Moment hierarchy for the transverse-field Ising ferromagnet on a 3/8-depleted body-centred cubic lattice, J = (−1, −1), h = 2.5

Spins 1/2 with Pauli matrices X, Y, Z sit on an infinite body-centred cubic lattice with 3/8 of its sites removed. Its 3D cell has five sites (A, B1, B2, C1, C2), and B1(0,0,−1) is B1 shifted by (0,0,−1) cells. Each cell's eight bonds form two symmetry classes:
class 1, J₁ = −1: A–B1, A–B1(0,0,−1), A–B2, A–B2(0,−1,0) (making sheets)
class 2, J₂ = −1: A–C1, A–C1(1,0,0), A–C2, A–C2(1,0,0) (making one-dimensional strands)
H = Σ J ZᵢZⱼ − h Σ Xᵢ counts each bond once, with h = 2.5. Bound the ground-state energy per site, e.

Bounds and proved ranges are rounded outwards (lower ends down, upper ends up). Gaps and percentages come from the printed numbers.

Let z₁, z₂ be the means of ⟨ZZ⟩ over each class and x(A), x(B), x(C) those of ⟨X⟩ over each letter's sites. Then e = −0.8 z₁ − 0.8 z₂ − 0.5 x(A) − x(B) − x(C). Squares give a first bound. Products are symmetrized, so that anticommuting strings cancel, and a string outside H is bounded by ±1.
Call A site 0 and B1, B2, B1(0,0,−1), B2(0,−1,0), C1, C2, C1(1,0,0), C2(1,0,0) sites 1 to 8, with T₁ = Z₀Z₁+Z₀Z₂+Z₀Z₃+Z₀Z₄, T₂ = Z₀Z₅+Z₀Z₆+Z₀Z₇+Z₀Z₈ and T₃ = X₀. For V = −1.2 + 0.1 T₁ + 0.1 T₂ + T₃,
  0 ≤ V² = 1.44 − 0.24 T₁ − 0.24 T₂ − 2.4 T₃ + 0.01 T₁² + 0.02 T₁T₂ + 0.2 T₁T₃ + 0.01 T₂² + 0.2 T₂T₃ + T₃².
On average T₁ = 4z₁, T₂ = 4z₂, T₃ = x(A), T₁² ≤ 16, T₁T₂ ≤ 16, T₁T₃ = 0, T₂² ≤ 16, T₂T₃ = 0 and T₃² = 1, so −0.96 z₁ − 0.96 z₂ − 2.4 x(A) ≥ −3.08.
Call B1 site 0 and A, A(0,0,1) sites 1 to 2, with T₁ = Z₀Z₁+Z₀Z₂ and T₂ = X₀. For V = −1.2 + 0.3 T₁ + T₂,
  0 ≤ V² = 1.44 − 0.72 T₁ − 2.4 T₂ + 0.09 T₁² + 0.6 T₁T₂ + T₂².
On average T₁ = 2z₁, T₂ = x(B), T₁² ≤ 4, T₁T₂ = 0 and T₂² = 1, so −1.44 z₁ − 2.4 x(B) ≥ −2.8.
Call C1 site 0 and A, A(−1,0,0) sites 1 to 2, with T₁ = Z₀Z₁+Z₀Z₂ and T₂ = X₀. For V = −1.2 + 0.3 T₁ + T₂,
  0 ≤ V² = 1.44 − 0.72 T₁ − 2.4 T₂ + 0.09 T₁² + 0.6 T₁T₂ + T₂².
On average T₁ = 2z₂, T₂ = x(C), T₁² ≤ 4, T₁T₂ = 0 and T₂² = 1, so −1.44 z₂ − 2.4 x(C) ≥ −2.8.
Multiplying by 5/24, 5/12 and 5/12 and adding gives e ≥ −2.9750.

Any state bounds e from above. These repeat a unit along the given cell vectors, perhaps with commuting or disjoint gates on top, so that interval arithmetic can evaluate them on the infinite lattice.
optimized unit | repeated by | e ≤
five unentangled spins | (1,0,0) (0,1,0) (0,0,1) | −2.6833
five spins with 8 commuting gates exp(−iθSᶻSᶻ), one a bond, in local axes | (1,0,0) (0,1,0) (0,0,1) | −2.7043
one 15-site cluster | (1,1,−1) (1,0,1) (1,−1,0) | −2.6977
one 15-site cluster joined by three 4-site gates | (1,0,1) (1,−1,−1) (0,1,−1) | −2.7086

The matrix ⟨P†Q⟩ over any list of operators is positive semidefinite in every state. A ground state averaged over symmetries keeps its energy, so entries can be equated under translations and 8 point operations, and many vanish or coincide by spin symmetries and time reversal. Optimizing over the remaining entries, or moments, is a semidefinite program, whose dual certificate is verified in interval arithmetic. Lists are centred on A, B1 and C1, with 1 included, and reach is the sum of an operator's sites' distances from the centre, in bonds. For example, with A, B1, C1, B2 as sites 0 to 3, the matrix's real part includes
P \ Q | Z₀ | Z₁ | Z₂ | Z₃ | iY₀
Z₀ | 1 | z₁ | z₂ | z₁ | x(A)
Z₁ | z₁ | 1 | ⟨Z₁Z₂⟩ | ⟨Z₁Z₃⟩ | 0
Z₂ | z₂ | ⟨Z₁Z₂⟩ | 1 | ⟨Z₂Z₃⟩ | 0
Z₃ | z₁ | ⟨Z₁Z₃⟩ | ⟨Z₂Z₃⟩ | 1 | 0
iY₀ | x(A) | 0 | 0 | 0 | 1

rung | operators added (how many at each centre) | moments | e ≥ | relative gap to −2.7086 | uncertified z₁, z₂, x(A), x(B), x(C) | seconds
1 | X, Y, Z to reach 1 (27+9+9); H's own bond strings to reach 1 (8+2+2) | 51 | −2.8066 | 3.6% | 0.48, 0.48, 0.64, 0.86, 0.86 | <0.1
2 | X, Y, Z to reach 3 (165+81+78); H's own bond strings to reach 5 (56+30+28) | 794 | −2.7451 | 1.3% | 0.46, 0.47, 0.60, 0.85, 0.85 | 0.7
3 | other Pauli strings on bonds to reach 1 (64+16+16) | 1342 | −2.7240 | 0.57% | 0.44, 0.44, 0.61, 0.86, 0.86 | 2
4 | X, Y, Z to reach 4 (219+267+258); H's own bond strings to reach 7 (96+96+96); other Pauli strings on bonds to reach 3 (128+128+128) | 4180 | −2.7188 | 0.38% | 0.44, 0.44, 0.60, 0.86, 0.85 | 30

Starting from rung 3's −2.7240, each group of operators is either dropped or extended by one shell, and the extensions' gains were used to choose rung 4:
operators | e ≥ if dropped | next reach (how many) | moments | e ≥ if extended
X, Y, Z | −2.7704 | 4 (219+267+258) | 2153 | −2.7207
H's own bond strings | −2.7242 | 7 (96+96+96) | 1816 | −2.7239
other Pauli strings on bonds | −2.7451 | 3 (128+128+128) | 2387 | −2.7216
Dropping X, Y, Z costs most, 0.0464 or 301% of that rung's gap. Of the extensions that were run, that of X, Y, Z gains most, 0.0033 or 21% of that rung's gap.

Rung 4 raises the −2.9750 worked out above to −2.7188, with a separate certificate that isn't printed. So −2.7188 ≤ e ≤ −2.7086, which is 0.0253 to 0.0355 below the unentangled state's −2.6833. Quantum Monte Carlo on 1080 sites at temperature 1/10 gives an uncertified −2.7094 ± 0.0007. Minimizing and maximizing a mean under rung 3 and e ≤ −2.7086 bounds it too.
symmetry-averaged mean | rung 4, uncertified | best trial state | proved range
z₁ | 0.440 | 0.448 | 0.281 to 0.586
z₂ | 0.445 | 0.450 | 0.288 to 0.590
x(A) | 0.603 | 0.579 | not run
x(B) | 0.856 | 0.851 | not run
x(C) | 0.854 | 0.850 | 0.754 to 0.935
ZZ on A–A(1,0,0) (2 steps) | 0.587 | not run | 0.290 to 0.811
ZZ on A–A(0,1,0) (2 steps) | 0.568 | not run | 0.258 to 0.801
ZZ on A–B1(1,0,0) (3 steps) | 0.375 | not run | 0.164 to 0.560
ZZ on A–B1(0,−1,0) (3 steps) | 0.369 | not run | not run
ZZ on A–A(0,1,−1) (4 steps) | 0.561 | not run | not run

At other values of h, rung 3 and a state with commuting gates, its repeating unit and angles chosen afresh for each row, give these bounds, beside some of the rung's uncertified means:
h | e ≥ | e ≤ | relative gap | x(A) | x(B) | x(C) | ZZ on A–A(1,0,0)
1 | −1.8040 | −1.8031 | 0.050% | 0.15 | 0.45 | 0.45 | 0.98
1.5 | −2.0410 | −2.0371 | 0.19% | 0.27 | 0.62 | 0.62 | 0.92
2 | −2.3506 | −2.3402 | 0.44% | 0.42 | 0.75 | 0.75 | 0.81
3 | −3.1545 | −3.1323 | 0.71% | 0.80 | 0.94 | 0.94 | 0.28
3.5 | −3.6232 | −3.6136 | 0.27% | 0.90 | 0.97 | 0.97 | 0.12
4.5 | −4.5922 | −4.5886 | 0.078% | 0.95 | 0.99 | 0.99 | 0.05